Three electrons in a tilted lattice of five wells, in one dimension

Three electrons (ħ = m = 1) move in the continuum between hard walls at x = ±5, in the potential v(x) = −cos(πx) + 0.2x. They have the softened Coulomb repulsion w(r) = 1/√(r² + 0.0625). E is the lowest doublet, and E′ the lowest quartet.

Bounds, including those on w, one-electron levels and Onsager's cost, are rounded outwards (lower ones down, upper ones up). Gaps come from the printed numbers.

The lowest one-electron levels are:
orbital | free wavenumber | energy to first order in v | certified at least
1 | (1/10)π | 0.049 + 0 | −0.505
2 | (1/5)π | 0.197 + 0 | −0.101
3 | (3/10)π | 0.444 + 0 | 0.248
4 | (2/5)π | 0.790 + 0 | 0.643
Dropping w gives E ≥ −2 × 0.505 − 0.101 = −1.111, and w ≥ w(10) ≥ 0.099 for each of three pairs raises that to −0.814.

Onsager: w is positive definite, so the three electrons with countercharges 0.5, 0.5 and 0.4 at −4, −2 and 1.5 have energy ≥ 0, self-terms included. In place of their repulsion, v gains 0.5w(|x + 4|) + 0.5w(|x + 2|) + 0.4w(|x − 1.5|), at a cost of ½(3 + 0.5² + 0.5² + 0.4²)w(0) + 0.25w(2) + 0.2w(3.5) + 0.2w(5.5) ≤ 7.538. The new levels give E ≥ 2 × 0.810 + 1.100 − 7.538 = −4.818, worse than dropping w.

A preliminary trial state gives E ≤ 0.78. Bazley's inequality w ≥ P[P(w + c)⁻¹P]⁻¹P − c holds for any projection P and shift c > 0. If P keeps the orbital products with energy under the cutoff 0.78 + 3c, all others stay at or above 0.78, and a finite matrix gives the bound. Projected singly, the pairs in the orbitals (1,1,2), even or odd under exchange, would trade means for harmonic means:
pair | number | ⟨w⟩ | 1/⟨1/(w + 0.2)⟩ − 0.2
(1,1) even | 1 | 1.499 | 0.963
(1,2) odd | 1.5 | 1.068 − 0.546 ≈ 0.522 | 0.450
(1,2) even | 0.5 | 1.068 + 0.546 ≈ 1.614 | 0.918
First order is about −1.111 + 1.499 + 1.5 × 0.522 + 0.5 × 1.614 ≈ 1.978. The cutoff 1.38 keeps 28 doublets and gives 0.722. The best trial state's main configurations in the first eight orbitals have these uncertified weights.
orbitals | energy | in that matrix's lowest state | in the best trial state
(1,1,3) | −2 × 0.505 + 0.248 = −0.762 | 0.4377 | 0.3936
(1,1,4) | −2 × 0.505 + 0.643 = −0.367 | 0.1391 | 0.1581
(2,2,3) | −2 × 0.101 + 0.248 = 0.046 | 0.1314 | 0.1344
(1,1,2) | −2 × 0.505 − 0.101 = −1.111 | 0.1490 | 0.1198
(1,2,4) | −0.505 − 0.101 + 0.643 = 0.037 | 0.0311 | 0.0447
(2,2,4) | −2 × 0.101 + 0.643 = 0.441 | 0.0325 | 0.0436
(1,2,3) | −0.505 − 0.101 + 0.248 = −0.358 | 0.0276 | 0.0327
all others | – | 0.0516 | 0.0731

Rayleigh–Ritz gives upper bounds, and gaps are relative to w's effect, 1.88.
c | cutoff | states | lower | upper | gap | time
0.2 | 1.38 | 28 | 0.722 | 0.813 | 4.8% | 40 ms
0.7 | 2.88 | 69 | 0.753 | 0.779 | 1.4% | 50 ms
1.5 | 5.28 | 167 | 0.7636 | 0.7719 | 0.44% | 70 ms
3 | 9.78 | 420 | 0.7674 | 0.7704 | 0.16% | 0.15 s
7 | 21.78 | 1463 | 0.76915 | 0.76974 | 0.031% | 1.5 s
So 0.76915 ≤ E ≤ 0.76974. The trial state has ⟨Σw⟩ ≈ 1.21 and largest natural occupations 1.521, 0.999, 0.455, 0.020.

The same method encloses the other state.
state | bound without w | main orbitals and weight | lower | upper | minus E
lowest quartet | −0.358 | (1,2,3), 67% | 0.854072 | 0.854132 | [0.084332, 0.084982]

Other repulsions give:
w | E | E′ − E
0.1/√(r² + 0.0625) | [−0.81511, −0.81417] | [0.59219, 0.59315]
0.25/√(r² + 0.0625) | [−0.4335, −0.4300] | [0.40546, 0.40900]
0.5/√(r² + 0.0625) | [0.0562, 0.0610] | [0.22751, 0.23241]
1.5/√(r² + 0.0625) | [1.3215, 1.3229] | [0.03603, 0.03760]